Heisenberg square pyramid of five spins with a uniform cavity mode

With Pauli matrices X, Y, Z, and no cut-off on the quanta, whose energy is the unit,
H = h + a†a + gV(a + a†), g = 0.4,
h = 0.25(X₁ + X₂ + X₃ + X₄ + X₅) + 0.25(X₁X₂ + Y₁Y₂ + Z₁Z₂ + X₁X₃ + Y₁Y₃ + Z₁Z₃ + X₁X₄ + Y₁Y₄ + Z₁Z₄ + X₁X₅ + Y₁Y₅ + Z₁Z₅ + X₂X₃ + Y₂Y₃ + Z₂Z₃ + X₂X₅ + Y₂Y₅ + Z₂Z₅ + X₃X₄ + Y₃Y₄ + Z₃Z₄ + X₄X₅ + Y₄Y₅ + Z₄Z₅),
V = Z₁ + Z₂ + Z₃ + Z₄ + Z₅.
Enclose the lowest energy E.

Bounds, which may include a small safety margin, are rounded outwards (lower ones down, upper ones up). Gaps come from the printed numbers.

h has the lowest level −2.250. With |A|² = A†A, dropping |a + gV|² leaves h − 0.16V² ≥ −2.410, where
V² = 5 + 2(Z₁Z₂ + Z₁Z₃ + Z₁Z₄ + Z₁Z₅ + Z₂Z₃ + Z₂Z₄ + Z₂Z₅ + Z₃Z₄ + Z₃Z₅ + Z₄Z₅).
The bound ignores the commutators
C = [h, V] = −0.5i(Y₁ + Y₂ + Y₃ + Y₄ + Y₅),
D = [V, C] = −X₁ − X₂ − X₃ − X₄ − X₅,
C†C = 1.25 + 0.5(Y₁Y₂ + Y₁Y₃ + Y₁Y₄ + Y₁Y₅ + Y₂Y₃ + Y₂Y₄ + Y₂Y₅ + Y₃Y₄ + Y₃Y₅ + Y₄Y₅).

Eigenstates have ⟨[H, Va]⟩ = ⟨(C − V)a − gV²⟩ = 0. Adding cg times this and its adjoint turns the square into |a + g(1 − c)V − gcC|², and leaves h − g²[(1 + c²)V² − c(1 − c)D + c²C†C]. Its lowest level, a lower bound on E for any c, is at least −2.398 at c = 0.1, −2.395 at 0.15, −2.393 at 0.2, −2.393 at 0.25 and −2.462 at 0.3 (near the best of eleven values tried, 9 ms in all). For c = 0.2 the operator is
h − 0.1664V² + 0.0256D − 0.0064C†C = −0.84 + 0.2244(X₁ + X₂ + X₃ + X₄ + X₅) + 0.25(X₁X₂ + X₁X₃ + X₁X₄ + X₁X₅ + X₂X₃ + X₂X₅ + X₃X₄ + X₄X₅) + 0.2468(Y₁Y₂ + Y₁Y₃ + Y₁Y₄ + Y₁Y₅ + Y₂Y₃ + Y₂Y₅ + Y₃Y₄ + Y₄Y₅) − 0.0828(Z₁Z₂ + Z₁Z₃ + Z₁Z₄ + Z₁Z₅ + Z₂Z₃ + Z₂Z₅ + Z₃Z₄ + Z₄Z₅) − 0.0032(Y₂Y₄ + Y₃Y₅) − 0.3328(Z₂Z₄ + Z₃Z₅).

The adiabatic bound works with the coordinate q = (a + a†)/2 instead. The zero-point energy of an oscillator of frequency κ gives a†a ≥ (1 − κ²)q² − (1 − κ)/2, and what is left can be minimized at each q. The lowest level of h + 0.8qV is concave in q, so it lies above its chords, and its slope is at most 4 in size. At q = 0, ±0.4, …, ±2.4 it is at least −2.251, −2.407, −2.688, −3.477, −4.521, −6.098, −7.682. With κ = 0.2 the worst piece is −2.251 − 0.39q + 0.96q² − 0.4, at q ≈ 0.203, so E ≥ −2.691. A finer and wider grid gives −2.662 at κ = 0.2, and a coherent state at q = 0.2 gives E ≤ −2.256.

Ritz gives −2.349 with 1 quantum, −2.35973 with 2 and −2.3604839 with 4. From below, E ≥ x if every 32×32 pivot Fₙ = h + n − x − (n + 1)g²VFₙ₊₁⁻¹V is positive, where a completed square shows Fₙ ≥ n/2 for large n. With that and Ritz at 25 quanta, E is in [−2.3604853, −2.3604852] (70 ms). Relative to the shift from h's level (≈ 0.110) the gaps are 45% (square), 30% (commutator) and 274% (adiabatic).

uncertified means | h | V² | D | C†C
lowest level at c = 0 | −2.25 | 1.00 | 1.00 | 0.25
at c = 0.2 | −2.25 | 1.00 | 1.00 | 0.25
Ritz state, with ⟨a†a⟩ ≈ 0.083 | −2.21 | 1.00 | 0.86 | 0.25

As g varies, with the lower bounds on the left:
g | square | commutator (c) | adiabatic (κ) | E | coherent state
0.1 | −2.260 | −2.259 (0.2) | −2.271 (0.96) | [−2.257, −2.256] | −2.249
0.2 | −2.290 | −2.286 (0.2) | −2.328 (0.85) | [−2.277, −2.276] | −2.249
0.3 | −2.340 | −2.331 (0.2) | −2.432 (0.65) | [−2.312, −2.311] | −2.249
0.4 | −2.410 | −2.393 (0.2) | −2.662 (0.2) | [−2.361, −2.360] | −2.256
0.6 | −7.055 | −7.054 (0.01) | −7.541 (0.05) | [−7.045, −7.044] | −7.043
0.8 | −14.031 | −14.031 (0) | −14.525 (0) | [−14.025, −14.024] | −14.024